Which solvable potential comes closest to a Coulomb potential with delayed screening?

In the continuum in three dimensions, H = −½∇² + V(r) in atomic units, with V(r) = −(1/r + 0.05)e^(−0.05r). With n radial nodes, bound the levels (n = 0, ℓ = 3), (n = 1, ℓ = 2), (n = 2, ℓ = 1) and (n = 0, ℓ = 4) by pointwise comparison with solvable potentials. Errors, in brackets, are relative to the binding energy.

Bounds are rounded outwards (lower ones down, upper ones up). Errors and the gap come from the printed numbers.

Let U be V plus the centrifugal term. If U − W ≥ c everywhere, min–max puts each level above c plus W's level, and U − W ≤ c puts it below. Each c is proved in interval arithmetic, for rounded parameters. Only some of the forms tried are listed. On each side the last is the best, leaving aside any that barely improves on a simpler one. Errors are measured from the middle of the node count's interval.

For n = 0, ℓ = 3, U = −(1/r + 0.05)e^(−0.05r) + 6/r², and a validated node count gives −0.019325 < E < −0.019324.
- The Pöschl–Teller form, W = ½[α²s(s − 1)/sinh²(αr) − α²b(b + 1) sech²(αr)], has the level ½[−α²(b − s − 2n)²] if b > s + 2n. With α = 0.067, s = 2.74 and b = 4.83: W = 0.0107008782/sinh²(0.067r) − 0.06320265105 sech²(0.067r) and U − W ≥ −0.009991, tightest at r ≈ 9.6 and 20. Adding ½[−(0.067·2.09)²] ≈ −0.009804 gives E ≥ −0.01980 (2.5%).
- Pöschl–Teller, with α = 0.064, s = 4 and b = 6.81: W = 0.024576/sinh²(0.064r) − 0.1089251328 sech²(0.064r) and U − W ≤ 0.00037, tightest at r ≈ 15 and 120. Adding ½[−(0.064·2.81)²] ≈ −0.01617 gives E ≤ −0.0158 (18%).
- The Coulomb form, W = ½[s(s − 1)/r² − b/r], has the level ½[−b²/(2n + 2s)²]. With s = 4 and b = 2: W = 6/r² − 1/r and U − W ≤ 0.01493, tightest at r ≈ 36. Adding ½[−(2/8)²] ≈ −0.03125 gives E ≤ −0.0163 (16%).
- Kratzer, with s = 4.12 and b = 2.29: W = 6.4272/r² − 1.145/r and U − W ≤ 0.019396, tightest at r ≈ 21. Adding ½[−(2.29/8.24)²] ≈ −0.038618 gives E ≤ −0.01922 (0.54%).
The gap is 3.0%. This is how far the two best curves lie from U:
r | 7.4 | 11 | 16 | 22 | 30
probability inside r | 2% | 15% | 50% | 84% | 98%
Pöschl–Teller, below | 0.001445 | 0.000120 | 0.000180 | 0.000084 | 0.001647
Kratzer, above | 0.000347 | 0.000133 | 0.000052 | 0.000007 | 0.000298

For n = 1, ℓ = 2, U = −(1/r + 0.05)e^(−0.05r) + 3/r², and a validated node count gives −0.018783 < E < −0.018782.
- Pöschl–Teller, with α = 0.081, s = 1.85 and b = 5.18: W = 0.00515858625/sinh²(0.081r) − 0.1050166782 sech²(0.081r) and U − W ≥ −0.01499, tightest at r ≈ 5.0 and 21. Adding ½[−(0.081·1.33)²] ≈ −0.00580 gives E ≥ −0.0208 (11%).
- The Eckart form, W = ½[s(s − 1)α²/sinh²(αr) − bα coth(αr)], has the level ½[−b²/(2n + 2s)² − α²(n + s)²] if b > 2α(n + s)². With α = 0.019, s = 3 and b = 2.21: W = 0.001083/sinh²(0.019r) − 0.020995 coth(0.019r) and U − W ≥ 0.02081, tightest at r ≈ 13. Adding ½[−(2.21/8)² − 0.076²] ≈ −0.04105 gives E ≥ −0.0203 (8.1%).
- Coulomb, with s = 3 and b = 2: W = 3/r² − 1/r and U − W ≤ 0.01493, tightest at r ≈ 36. Adding ½[−(2/8)²] ≈ −0.03125 gives E ≤ −0.0163 (13%).
- Kratzer, with s = 3.1 and b = 2.23: W = 3.255/r² − 1.115/r and U − W ≤ 0.018408, tightest at r ≈ 25. Adding ½[−(2.23/8.2)²] ≈ −0.036979 gives E ≤ −0.01857 (1.1%).
- The trigonometric Rosen–Morse form, W = ½[s(s − 1)α²/sin²(αr) − bα cot(αr)], has the level ½[−b²/(2n + 2s)² + α²(n + s)²] inside a wall at π/α. With α = 0.01, s = 3.08 and b = 2.2: W = 0.00032032/sin²(0.01r) − 0.011 cot(0.01r) and U − W ≤ 0.016896, tightest at r ≈ 5.3 and 22. Adding ½[0.0408² − (2.2/8.16)²] ≈ −0.035512 gives E ≤ −0.01861 (0.92%).

For n = 2, ℓ = 1, U = −(1/r + 0.05)e^(−0.05r) + 1/r², and a validated node count gives −0.018360 < E < −0.018359.
- Kratzer, with s = 1.79 and b = 1.83: W = 0.70705/r² − 0.915/r and U − W ≥ −0.00005, tightest at r ≈ 5.3 and ∞. Adding ½[−(1.83/7.58)²] ≈ −0.02914 gives E ≥ −0.0292 (59%).
- Pöschl–Teller, with α = 0.11, s = 1 and b = 5.77: W = −0.236330545 sech²(0.11r) and U − W ≥ −0.02298, tightest at r ≈ 2.1 and 20. Adding ½[−(0.11·0.77)²] ≈ −0.00359 gives E ≥ −0.0266 (45%).
- Eckart, with α = 0.019, s = 2 and b = 2.22: W = 0.000361/sinh²(0.019r) − 0.02109 coth(0.019r) and U − W ≥ 0.02096, tightest at r ≈ 14 and ∞. Adding ½[−(2.22/8)² − 0.076²] ≈ −0.04139 gives E ≥ −0.0205 (12%).
- Coulomb, with s = 2 and b = 2: W = 1/r² − 1/r and U − W ≤ 0.01493, tightest at r ≈ 36. Adding ½[−(2/8)²] ≈ −0.03125 gives E ≤ −0.0163 (11%).
- Kratzer, with s = 2.07 and b = 2.15: W = 1.10745/r² − 1.075/r and U − W ≤ 0.017125, tightest at r ≈ 29. Adding ½[−(2.15/8.14)²] ≈ −0.034882 gives E ≤ −0.01775 (3.3%).
- Trigonometric Rosen–Morse, with α = 0.017, s = 2.03 and b = 2.09: W = 0.00030213505/sin²(0.017r) − 0.017765 cot(0.017r) and U − W ≤ 0.013309, tightest at r ≈ 2.3 and 23. Adding ½[0.06851² − (2.09/8.06)²] ≈ −0.031273 gives E ≤ −0.01796 (2.2%).

For n = 0, ℓ = 4, U = −(1/r + 0.05)e^(−0.05r) + 10/r², and a validated node count gives −0.0061168 < E < −0.0061167.
- Eckart, with α = 0.026, s = 5 and b = 2.44: W = 0.00676/sinh²(0.026r) − 0.03172 coth(0.026r) and U − W ≥ 0.031713, tightest at r ≈ 22 and ∞. Adding ½[−(2.44/10)² − 0.13²] ≈ −0.038218 gives E ≥ −0.00651 (6.4%).
- Pöschl–Teller, with α = 0.047, s = 3.45 and b = 5.52: W = 0.00933578625/sinh²(0.047r) − 0.0397513968 sech²(0.047r) and U − W ≥ −0.001559, tightest at r ≈ 16 and 30. Adding ½[−(0.047·2.07)²] ≈ −0.004733 gives E ≥ −0.00630 (3.0%).
- Coulomb, with s = 5 and b = 2: W = 10/r² − 1/r and U − W ≤ 0.014922, tightest at r ≈ 36. Adding ½[−(2/10)²] ≈ −0.020000 gives E ≤ −0.00507 (17%).
- Kratzer, with s = 5.07 and b = 2.25: W = 10.31745/r² − 1.125/r and U − W ≤ 0.018716, tightest at r ≈ 24. Adding ½[−(2.25/10.14)²] ≈ −0.024618 gives E ≤ −0.00590 (3.5%).
- Eckart, with α = 0.023, s = 5.34 and b = 2.7: W = 0.0061299462/sinh²(0.023r) − 0.03105 coth(0.023r) and U − W ≤ 0.0334293, tightest at r ≈ 31. Adding ½[−(2.7/10.68)² − 0.12282²] ≈ −0.0394986 gives E ≤ −0.006069 (0.78%).

By these comparisons, the step from (n = 0, ℓ = 3) up to (n = 1, ℓ = 2) is between −0.0011 and 0.0012, which leaves their order open.